Young-diagram inequalities for an SU(3) strip with two sites and two triangles per cell

For each n ∈ ℤ, the sites aₙ and bₙ have three states (colours), P swaps two sites, and

H = Σₙ [2 [P(aₙ, bₙ) + P(bₙ, aₙ₊₂) + P(aₙ, aₙ₊₁)] + P(aₙ, aₙ₊₂)].

Bound the ground-state energy per cell, e, in exact rationals.

Bounds and percentage ranges are rounded outwards (lower ends down, upper ends up), but values after ≈ are rounded to the nearest. The gap and percentages come from the printed bounds.

Averaged over n, let x = ⟨P(aₙ, bₙ) + P(bₙ, aₙ₊₂)⟩/2, y = ⟨P(aₙ, aₙ₊₁)⟩ and z = ⟨P(aₙ, aₙ₊₂)⟩, so that e = 4x + 2y + z. A block here is two groups of sites, with one coupling inside each and one between them. The sum P(A) of all swaps in a group equals Σ(column − row) over the boxes of its Young diagram, which has at most three rows and is written by row lengths. The swaps across are P(A; B) = P(A ∪ B) − P(A) − P(B), and α⊗β → γ gives the diagrams of A, B and A ∪ B. A block's lowest level, averaged over its images under the lattice's symmetries, is a linear inequality on the means, and a linear program combines these.

Single bonds give x ≥ −1, y ≥ −1 and z ≥ −1, so e ≥ −4 − 2 − 1 = −7. Such blocks of three gain nothing in x, y and z alone.

Blocks of four sites:
- P(a₁, a₃; b₁, a₂) is least for [11]⊗[2] → [211], at −2 + 1 − 1 = −2, tied with [2]⊗[11] → [211] and [2]⊗[2] → [22], so x + y ≥ −1 (the last optimum had −2).
- P(a₁, b₁, b₃; a₃) is least for [21]⊗[1] → [211], at −2 − 0 = −2, so 2x + z ≥ −2 (was −3).
Then e = 2(x + y) + (2x + z) ≥ −2 − 2 = −4. An optimal point is x = −2/3, y = −1/3, z = −2/3.

Blocks of up to five sites:
- P(a₁, b₁, b₃, a₅; a₃) is least for [22]⊗[1] → [221], at −2 − 0 = −2, tied with [31]⊗[1] → [311], so x + z ≥ −1 (was −4/3).
- 2P(a₁, a₃; b₁) − P(a₁, a₃) is least for [11]⊗[1] → [111], at 2(−3 + 1) − (−1) = −3, tied with [2]⊗[1] → [21], so 4x − z ≥ −3.
Then e = 2(x + y) + (6/5)(x + z) + (1/5)(4x − z) ≥ −2 − 6/5 − 3/5 = −19/5 = −3.8. An optimal point is x = −4/5, y = −1/5, z = −1/5.

Blocks of six sites:
- P(a₁, b₁, a₂, b₃, a₄; a₃) is least for [32]⊗[1] → [321], at 0 − 2 = −2, tied with [41]⊗[1] → [411], so 2x + 2y + z ≥ −2 (was −11/5).
- P(a₁, b₁, a₂, b₃, a₅; a₃) is least for [32]⊗[1] → [321], at 0 − 2 = −2, tied with [41]⊗[1] → [411], so 2x + y + 2z ≥ −2 (was −11/5).
Then e = (6/7)(2x + 2y + z) + (2/7)(2x + y + 2z) + (3/7)(4x − z) ≥ −12/7 − 4/7 − 9/7 = −25/7 ≈ −3.5714. An optimal point is x = −11/14, y = −1/7, z = −1/7.

All two-group blocks of up to six among nine consecutive sites (ordered a₁, b₁, a₂, …), with 13 unknowns, stay at −25/7.

From above, take products of antisymmetrized blocks. A swap is −1 inside one, and between blocks its mean is the chance of equal colours. Periods of 1, 2, 3 and 4 cells were searched.
- Single sites, repeated every three cells: give colour 1 to a₁, b₃, colour 2 to b₁, a₂ and colour 3 to b₂, a₃. Then x = 0, y = 0 and z = 0, so e ≤ 0.
- Pairs, repeated every three cells: antisymmetrize b₁a₃ in colours {1, 2} and a₂b₂ in colours {1, 2}; give colour 3 to a₁, b₃. Then x = (4×0 − 2×1)/6 = −1/3, y = (2×0 + 1/2)/3 = 1/6 and z = (2×0 + 1/2)/3 = 1/6, so e ≤ −5/6 ≈ −0.8333.
- Up to three sites, repeated every three cells: antisymmetrize b₁a₃b₃ in a singlet and a₂b₂a₄ in a singlet. Then x = (2×1/3 − 4×1)/6 = −5/9, y = 1/3 and z = (2×1/3 − 1)/3 = −1/9, so e ≤ −5/3 ≈ −1.6667.

Numerically, weighted clusters of 9 sites certify e ≥ −2.900 (1 s), and a matrix-product state of bond dimension 32 certifies e ≤ −2.464 (4 s). The gap between the rational bounds −25/7 and −5/3 is 1.90, about 40% of the best upper bound's depth below the infinite-temperature energy of 7/3. By the numerical bounds, the rational lower bound's own error is 35 to 59% of that gap.

The matrix-product state has x = −0.595, y = −0.039 and z = −0.005 (uncertified). Its excess over −25/7, which includes its own error, is the sum of each inequality's slack times its multiplier:

inequality | slack | multiplier | product
2x + 2y + z ≥ −2 | 0.727 | 6/7 | 0.623
2x + y + 2z ≥ −2 | 0.761 | 2/7 | 0.217
4x − z ≥ −3 | 0.625 | 3/7 | 0.268

These products, from the rounded means, add up to 1.108.

With coupling J on the z bonds, e = 4x + 2y + Jz. Other blocks can then be used too:
- P(a₁, a₄; a₂, a₃) is least for [11]⊗[2] → [211], at −2 + 1 − 1 = −2, tied with [2]⊗[11] → [211] and [2]⊗[2] → [22], so y + z ≥ −1.

J | optimal x, y, z | e ≥
0 to 1/2 | −3/4, −1/4, 0 | −7/2
1/2 to 4 | −11/14, −1/7, −1/7 | −24/7 − (1/7)J
4 to 8 | 0, 0, −1 | −J